Foreseeing from small pieces where a 2-RDM bound needs help: 8 electrons in 8 orbitals of the cation N=[C+]O

The cation CH₂NO⁺ (SMILES N=[C+]O). It lies in the xy plane. Bond lengths in Å: N–C 1.15; C–O 1.21; N–H4 1.00. We keep 8 electrons in 8 localized RHF/cc-pVDZ orbitals, and freeze the other 14. Filled in the mean field: 1 = σ(C–O), 2 = σ(N–H4), 3 = π(N–C), 4 = πz(N–C). Empty: 5 = π*(N–C), 6 = πz*(N–C), 7 = σ*(N–H4), 8 = σ*(C–O).

H = Σ h_pq E_pq + ½ Σ (pq|rs)(E_pq E_rs − δ_qr E_ps), where E_pq = a_p†a_q + b_p†b_q, and a and b annihilate up and down electrons. Our bounds are for this finite model, defined by these rounded integrals, with h_pq = h_qp, (pq|rs) = (qp|rs) = (rs|pq) and all others zero. Repulsion integrals under 10 were replaced by their mean field. All energies are in millihartree.
h11 = −4366, h22 = −4347, h33 = −4062, h44 = −4077, h55 = −3572, h66 = −3530, h77 = −2947, h88 = −2844, h12 = 21, h13 = 16, h18 = −193, h23 = 8, h27 = −555, h28 = −44, h35 = −234, h46 = −223, h57 = −20, h58 = 56, h78 = −41
(11|11) = 910, (11|22) = 227, (11|33) = 355, (11|44) = 345, (11|55) = 478, (11|66) = 493, (11|77) = 200, (11|88) = 792, (22|22) = 795, (22|33) = 492, (22|44) = 505, (22|55) = 425, (22|66) = 407, (22|77) = 680, (22|88) = 241, (33|33) = 566, (33|44) = 524, (33|55) = 518, (33|66) = 472, (33|77) = 415, (33|88) = 374, (44|44) = 578, (44|55) = 482, (44|66) = 505, (44|77) = 426, (44|88) = 365, (55|55) = 548, (55|66) = 502, (55|77) = 359, (55|88) = 490, (66|66) = 542, (66|77) = 344, (66|88) = 504, (77|77) = 686, (77|88) = 211, (88|88) = 751
(15|15) = 24, (16|16) = 24, (18|18) = 181, (23|23) = 36, (24|24) = 38, (25|25) = 34, (26|26) = 30, (27|27) = 156, (34|34) = 24, (35|35) = 141, (36|36) = 13, (37|37) = 15, (38|38) = 13, (45|45) = 14, (46|46) = 132, (47|47) = 16, (48|48) = 11, (56|56) = 21, (57|57) = 15, (58|58) = 43, (67|67) = 13, (68|68) = 45
(11|18) = −94, (11|27) = 33, (11|28) = −13, (11|35) = −117, (11|46) = −113, (11|78) = −17, (22|18) = 30, (22|27) = 80, (22|28) = 27, (22|35) = 154, (22|46) = 150, (22|78) = 18, (33|18) = 60, (33|27) = 110, (33|28) = 10, (33|35) = 59, (33|46) = 49, (33|78) = 10, (44|18) = 58, (44|27) = 114, (44|28) = 11, (44|35) = 60, (44|46) = 69, (44|78) = 11, (55|18) = 60, (55|27) = 94, (55|35) = −18, (55|46) = −12, (66|18) = 53, (66|27) = 88, (66|35) = −23, (66|46) = −28, (77|18) = 24, (77|27) = −12, (77|28) = 20, (77|35) = 125, (77|46) = 122, (77|78) = 14, (88|18) = −67, (88|27) = 38, (88|28) = −10, (88|35) = −115, (88|46) = −111, (88|78) = −14
(13|15) = −13, (13|38) = 10, (13|58) = −18, (14|16) = −12, (14|68) = −16, (15|38) = −15, (15|58) = 25, (16|48) = −14, (16|68) = 24, (18|35) = −25, (18|46) = −23, (23|25) = 32, (23|37) = 19, (23|57) = 19, (24|26) = 31, (24|47) = 21, (24|67) = 19, (25|37) = 18, (25|57) = 20, (26|47) = 18, (26|67) = 18, (27|35) = 48, (27|46) = 47, (28|35) = 11, (28|46) = 10, (34|56) = 17, (35|46) = 110, (36|45) = 13, (37|57) = 14, (38|58) = −21, (47|67) = 14, (48|68) = −20

We want to raise a lower bound on the energy E of the lowest singlet. In a large molecule, trying every condition would be too slow. Can small pieces of it, as in the method of increments, tell us which to add? The variational 2-RDM (two-electron reduced density matrix) lower bound, or bootstrap, is a semidefinite program. Its unknowns are the one- and two-body moments (expectation values), and it minimizes ⟨H⟩ under conditions that the true state meets. The moments that it finds, the minimizer, need not be those of any state. They can be taken real, and averaged over spin rotations and the changes of orbitals' signs that leave H unchanged. We start with the sum rules ⟨N⟩ = 8, ⟨E_pq N⟩ = 8⟨E_pq⟩ and ⟨S²⟩ = 0, and with ⟨O†O⟩ ≥ 0 for every O that removes two electrons (the P condition), adds two (Q) or moves one (G). At each step we try several further conditions, and keep the cheapest that gains at least nine tenths as much as the best.

For orbital 1, say, α1 = a1†a1, β1 = b1†b1, α1′ = 1 − α1, n1 = E11, m1 = 2 − n1, S1 is its spin, and z1 and s1 project on zero and single occupation. A configuration lists the number of electrons in each orbital. The upper bound comes from a trial state, here the lowest singlet eigenvector, at −21349.990. Its main configurations, with their weights rounded down, are 22220000 94.2%, 22111100 1.7%, 22022000 1.2%, 22200200 1.0%, 20220020 0.52%, 02220002 0.33%. Numbers are computed in floating point unless they are called proved. Proved bounds are rounded outwards. Unproved energies and gains can be off by 1 in their last digit, as we round them so that they add up. Working uses the printed numbers, an expectation value given without working uses the unrounded moments, and a 0 may be a small number rounded.

We group each empty orbital with the filled one with which it has the largest exchange integral (pq|pq), which gives {1,8}, {2,7}, {3,5} and {4,6}. A piece is a few of these groups, with the other orbitals frozen at their mean-field occupations. P, Q and G are exact for two electrons or two holes, so the error starts with pairs of groups. We compare them with the lowest singlet of each such piece that has two to four empty orbitals.
piece | filled orbitals | largest integral that excites both | gap
{1,2,7,8} | σ(C–O) and σ(N–H4) | none | 0.037
{1,3,5,8} | σ(C–O) and π(N–C) | (18|35) = −25 | 1.169
{1,4,6,8} | σ(C–O) and πz(N–C) | (18|46) = −23 | 1.114
{2,3,5,7} | σ(N–H4) and π(N–C) | (27|35) = 48 | 1.500
{2,4,6,7} | σ(N–H4) and πz(N–C) | (27|46) = 47 | 1.307
{3,4,5,6} | π(N–C) and πz(N–C) | (35|46) = 110 | 1.547
If these errors simply added, the whole bound's would be 6.674.

Step 1. P, Q and G give −21358.885, which leaves a gap of 8.895. We show a few of the moments, rounded, in units of 10⁻⁴. We mostly pick ones that differ a lot from the trial state's, or that a test below depends on.
moment | meaning | trial state | minimizer
z1 | σ(C–O) empty | 36 | 48
m1m3 | holes in σ(C–O) times holes in π(N–C) | 9 | 126
n5n7 | electrons in π*(N–C) times electrons in σ*(N–H4) | 26 | 169
S1·S3 | spin correlation of σ(C–O) and π(N–C) | −4 | −14
S1·S5 | spin correlation of σ(C–O) and π*(N–C) | 0 | 12
E72² | a pair from σ(N–H4) to σ*(N–H4) | −1482 | −1722
E53E64 | electrons from π(N–C) to π*(N–C) and from πz(N–C) to πz*(N–C) | −2586 | −2889
Against the trial state, the minimizer changes the terms of H that move no electrons by +9.97. Among the others, it saves most on moving two electrons from π(N–C) and πz(N–C) to π*(N–C) and πz*(N–C) (−6.58), then a pair from σ(N–H4) to σ*(N–H4) (−3.75), then a pair from σ(C–O) to σ*(C–O) (−1.98).
With K = n5 + n6 + n7 + n8 electrons excited, ⟨K(K − 1)⟩/⟨K⟩ would be 1 for double excitations alone. It is 1.08 in the trial state and 1.79 in the minimizer, whose excitations come in larger bunches.

To find the numbered tests, we scan thousands of simple inequalities at the minimizer, and pick a few that it breaks, favouring short ones with a large estimated gain.

(1) W = 3 S1·S3 + 2 S1·S4 vanishes unless σ(C–O) has an unpaired electron. If only orbital 3 has one too, W ≥ −9/4, and if only 4 has, W ≥ −3/2. If both have, W is 5/4 in the quartet and −5/4 ± ½√7 in the doublets. So, rounding down, W ≥ −(21/8) s1.
⟨(21/8) s1 + 3 S1·S3 + 2 S1·S4⟩ = (21/8)(3) + 3(−14) + 2(−9) ≈ −52, which is impossible. The trial state gives 7.3.

(2) The spin of π*(N–C) can couple to σ(C–O) only while that holds one electron, and S1·S5 is −¾ in a singlet and ¼ in a triplet. So S1·S5 ≤ ¼ s1.
⟨¼ s1 − S1·S5⟩ = ¼(3) − 12 = −11.25, which is impossible. The trial state gives 2.3.

Erdahl's T1 condition is ⟨O†O + OO†⟩ ≥ 0 for any sum O of products of three annihilators. The three-body terms cancel. T2 is like T1, but for products of a creator followed by two annihilators. Braces limit O to some orbitals. Doublet or quartet limits O to that spin. We can ask that a few orbitals have a positive reduced density matrix, with only the electron numbers and spins that the other orbitals can complete. Its higher moments are new unknowns, shared with any other condition on those orbitals.
A condition's cost is its number of Lagrange multipliers: one for an equation or inequality, and r(r + 1)/2 for each spin block with r rows, which makes 6304 for P, Q and G. Its gain is the rise in the bound when we add it and solve again. Its gain in its piece is defined in the same way, for the piece made of its own orbitals, with the conditions kept so far that lie there.
condition | cost | gain in its piece | gain
T1 on {2,3,5,7} | 220 | 1.437 | 1.043
quartet T2 on {2,4,6,7} | 300 | 1.243 | 1.121
density matrix of {1,2,7,8} | 945 | 0.037 | 1.245
density matrix of {1,3,5,8} | 945 | 1.169 | 1.368
density matrix of {1,4,6,8} | 945 | 1.114 | 1.326
density matrix of {3,4,5,6} | 945 | 1.547 | 0.594
We keep the density matrix of {1,3,5,8}, and the gap falls to 7.527.

Step 2.
moment | meaning | trial state | minimizer
z2 | σ(N–H4) empty | 59 | 88
m1m2 | holes in σ(C–O) times holes in σ(N–H4) | 1 | 121
m1n6 | holes in σ(C–O) times electrons in πz*(N–C) | 10 | 132
m1n7 | holes in σ(C–O) times electrons in σ*(N–H4) | 1 | 126
E53E64 | electrons from π(N–C) to π*(N–C) and from πz(N–C) to πz*(N–C) | −2586 | −2819
⟨K(K − 1)⟩/⟨K⟩ is 1.71, against 1.08 in the trial state.

The negative eigenvalues of the whole T1 matrix, over spin orbitals, add up to −1475 in those units, with most weight on products of the orbitals 247 (9%), 168 (8%), 237 (5%) and 257 (5%). Those of T2 add up to −7276, led by 6†27 (3%), 4†18 (2%), 4†16 (2%) and 2†27 (2%).

(3) This tests the amplitude for moving two electrons from σ(N–H4) and π*(N–C) to π(N–C) and σ*(N–H4) with the T2 operators u = b2†a2a7, v = b3†a2a5 and w = b4†a2a6, writing (u,v) for ⟨u†v + vu†⟩.
(u,u) = ⟨α2β2′α7 + α2′β2α7′⟩ = ⟨α2′ − α2′β2′ − α2′α7 + β2′α7⟩ = 91 − 88 − 88 + 85 = 0
(v,v) = ⟨α2β3′α5 + α2′β3α5′⟩ = ⟨α2′ − α2′β3′ − α2′α5 + β3′α5⟩ = 91 − 25 − 32 + 164 = 198
(w,w) = ⟨α2β4′α6 + α2′β4α6′⟩ = ⟨α2′ − α2′β4′ − α2′α6 + β4′α6⟩ = 91 − 24 − 23 + 144 = 188
(u,v) = ⟨−a7†b3†b2a5⟩ = 50
(u,w) = ⟨−a7†b4†b2a6⟩ = 46
(v,w) = ⟨−a6†b3†b4a5⟩ = 51
For O = 7u − v − w, (O,O) = 49(0) + 198 + 188 − 14(50) − 14(46) + 2(51) = −856, which is impossible. The trial state gives 113.

(4) X = β6 + α8 − α1′ takes integer values, so X(X − 1) ≥ 0.
⟨½X(X − 1)⟩ = ⟨α1′ − α1′β6 − α1′α8 + β6α8⟩ = 48 − 36 − 44 + 17 = −15, which is impossible. The trial state gives 4.1.

T2′ extends T2 by letting each of its two squares add its own single annihilators, on any of the same orbitals, to O.
condition | cost | gain in its piece | gain
T1 on {3,4,5,6} | 220 | 0.281 | 0.148
quartet T2 on {2,4,6,7} | 300 | 1.243 | 1.205
density matrix of {1,4,6,8} | 945 | 1.114 | 1.073
density matrix of {2,3,5,7} | 945 | 1.500 | 1.709
T1 on {1,3,4,5,6,8} | 2695 | 1.276 | 1.137
T2′ on {1,2,7,8} | 2928 | 0.037 | 0.435
T2′ on {1,3,5,8} | 2928 | 0.000 | 0.000
T2′ on {1,4,6,8} | 2928 | 1.114 | 0.901
We keep the density matrix of {2,3,5,7}, and the gap falls to 5.818.

Step 3.
moment | meaning | trial state | minimizer
m1m4 | holes in σ(C–O) times holes in πz(N–C) | 8 | 133
m1n6 | holes in σ(C–O) times electrons in πz*(N–C) | 10 | 134
m1n8 | holes in σ(C–O) times electrons in σ*(C–O) | 149 | 175
n6n7 | electrons in πz*(N–C) times electrons in σ*(N–H4) | 25 | 164
E53E64 | electrons from π(N–C) to π*(N–C) and from πz(N–C) to πz*(N–C) | −2586 | −2736
⟨K(K − 1)⟩/⟨K⟩ is 1.60, against 1.08 in the trial state.

(5) X = α6 + α8 + β8 − α1′ − β1′ takes integer values, so X(X − 1) ≥ 0.
⟨½X(X − 1)⟩ = ⟨α1′ + β1′ + α1′β1′ − α1′α6 − β1′α6 − α1′α8 − β1′α8 − α1′β8 − β1′β8 + α6α8 + α6β8 + α8β8⟩ = 48 + 48 + 43 − 30 − 36 − 44 − 44 − 44 − 44 + 20 + 18 + 43 = −22, which is impossible. The trial state gives 3.2.

From here on, if no candidate gains much, we also try T2′ on one or two pieces of three groups, which we pick by an estimate on the whole molecule.
condition | cost | gain in its piece | gain
T1 on {1,4,6,8} | 220 | 1.102 | 0.755
T1 on {2,4,6,7} | 220 | 1.243 | 0.963
quartet T2 on {1,2,7,8} | 300 | 0.019 | 0.108
quartet T2 on {1,3,5,8} | 300 | 0.000 | 0.000
quartet T2 on {2,4,6,7} | 300 | 1.243 | 0.656
density matrix of {3,4,5,6} | 945 | 1.547 | 0.245
T1 on {1,2,4,6,7,8} | 2695 | 3.230 | 2.301
T1 on {2,3,4,5,6,7} | 2695 | 1.363 | 1.498
We keep T1 on {1,2,4,6,7,8}, and the gap falls to 3.517.

Step 4.
moment | meaning | trial state | minimizer
m1m2 | holes in σ(C–O) times holes in σ(N–H4) | 1 | 69
m1n7 | holes in σ(C–O) times electrons in σ*(N–H4) | 1 | 66
n7n8 | electrons in σ*(N–H4) times electrons in σ*(C–O) | 1 | 60
E53² | a pair from π(N–C) to π*(N–C) | −2224 | −2344
E53E64 | electrons from π(N–C) to π*(N–C) and from πz(N–C) to πz*(N–C) | −2586 | −2707
Against the trial state, the minimizer changes the terms of H that move no electrons by +6.67. Among the others, it saves most on moving two electrons from π(N–C) and πz(N–C) to π*(N–C) and πz*(N–C) (−2.71), then a pair from π(N–C) to π*(N–C) (−1.69), then a pair from πz(N–C) to πz*(N–C) (−1.54).
⟨K(K − 1)⟩/⟨K⟩ is 1.26, against 1.08 in the trial state.

The negative eigenvalues of T1 add up to −249, led by 138 (8%), 257 (7%), 346 (6%) and 158 (6%). Those of T2 add up to −1354, led by 6†46 (3%), 7†27 (3%), 2†27 (2%) and 4†46 (2%).

condition | cost | gain in its piece | gain
T1 on {1,2,7,8} | 220 | 0.019 | 0.000
T1 on {1,4,6,8} | 220 | 1.102 | 0.000
quartet T2 on {1,3,5,8} | 300 | 0.000 | 0.000
quartet T2 on {2,3,5,7} | 300 | 0.000 | 0.000
T1 on {1,2,3,5,7,8} | 2695 | 0.442 | 0.160
T1 on {1,3,4,5,6,8} | 2695 | 1.276 | 0.166
T1 on {2,3,4,5,6,7} | 2695 | 1.363 | 0.227
T2′ on {2,4,6,7} | 2928 | 1.301 | 0.041
T2′ on {3,4,5,6} | 2928 | 1.148 | 0.073
quartet T2 on {2,3,4,5,6,7} | 4095 | 1.322 | 0.269
T2′ on {1,2,4,6,7,8} | 30201 | 0.209 | 0.602
T2′ on {2,3,4,5,6,7} | 30201 | 2.628 | 0.886
The last addition has cut the gain of T1 on {1,4,6,8} from 0.755 to 0.000. We keep T2′ on {2,3,4,5,6,7}, and the gap falls to 2.631.

Step 5. The unit is now 10⁻⁵.
moment | meaning | trial state | minimizer
z1 | σ(C–O) empty | 362 | 394
m1n7 | holes in σ(C–O) times electrons in σ*(N–H4) | 13 | 821
n7n8 | electrons in σ*(N–H4) times electrons in σ*(C–O) | 13 | 803
E41E86 | electrons from σ(C–O) to πz(N–C) and from πz*(N–C) to σ*(C–O) | 850 | 1139
E53E64 | electrons from π(N–C) to π*(N–C) and from πz(N–C) to πz*(N–C) | −25859 | −26673
⟨K(K − 1)⟩/⟨K⟩ is 1.26, against 1.08 in the trial state.

(6) This tests the amplitude for moving two electrons from σ(C–O) and πz*(N–C) to πz(N–C) and σ*(C–O) with the T2 operators u = b1†a1a8, v = b3†a1a5 and w = b4†a1a6.
(u,u) = ⟨α1β1′α8 + α1′β1α8′⟩ = ⟨α1′ − α1′β1′ − α1′α8 + β1′α8⟩ = 450 − 394 − 404 + 402 = 54
(v,v) = ⟨α1β3′α5 + α1′β3α5′⟩ = ⟨α1′ − α1′β3′ − α1′α5 + β3′α5⟩ = 450 − 65 − 65 + 1520 = 1840
(w,w) = ⟨α1β4′α6 + α1′β4α6′⟩ = ⟨α1′ − α1′β4′ − α1′α6 + β4′α6⟩ = 450 − 100 − 74 + 1282 = 1558
(u,v) = ⟨−a8†b3†b1a5⟩ = −265
(u,w) = ⟨−a8†b4†b1a6⟩ = −267
(v,w) = ⟨−a6†b3†b4a5⟩ = 499
For O = 9u + v + w, (O,O) = 81(54) + 1840 + 1558 + 18(−265) + 18(−267) + 2(499) = −806, which is impossible. The trial state gives 769.

condition | cost | gain in its piece | gain
quartet T2 on {1,4,6,8} | 300 | 1.102 | 0.000
density matrix of {1,2,7,8} | 945 | 0.037 | 0.386
density matrix of {2,4,6,7} | 945 | 1.307 | 0.000
density matrix of {3,4,5,6} | 945 | 1.547 | 0.020
T1 on {1,2,3,5,7,8} | 2695 | 0.442 | 0.192
T1 on {2,3,4,5,6,7} | 2695 | 0.000 | 0.000
T2′ on {2,3,5,7} | 2928 | 0.000 | 0.000
T2′ on {1,2,4,6,7,8} | 30201 | 0.209 | 0.469
T2′ on {1,3,4,5,6,8} | 30201 | 2.407 | 0.449
We keep T2′ on {1,2,4,6,7,8}, and the gap falls to 2.162.

At three of the five steps, a condition with the largest gain in its piece also gained most in the whole. These five additions cost 64987. Leaving out each addition in turn would lose 1.116, 0.003, 0.000, 0.753 and 0.469. So T1 on {1,2,4,6,7,8} could now be dropped. For comparison, P, Q and G would leave 2.651 with all of T1 at a cost of 15792, or 0.514 with all of T2′ at a cost of 164856.

For the conditions that we kept, the Lagrange multipliers write H as a constant plus terms with nonnegative expectation values (a sum-of-squares certificate, too long to print). Rounding them and the trial state, checking in exact arithmetic and rounding the result outwards proves −21352.153 ≤ E ≤ −21349.989.
Evaluating the certificate in the trial state shows where the remaining gap is, rounded so as to add up: 0.023 in P, 0.057 in Q, 0.892 in G, 0.205 in the density matrix of {1,3,5,8}, 0.012 in the density matrix of {2,3,5,7}, 0.503 in T2′ on {2,3,4,5,6,7} and 0.470 in T2′ on {1,2,4,6,7,8}. The other condition has under 0.001.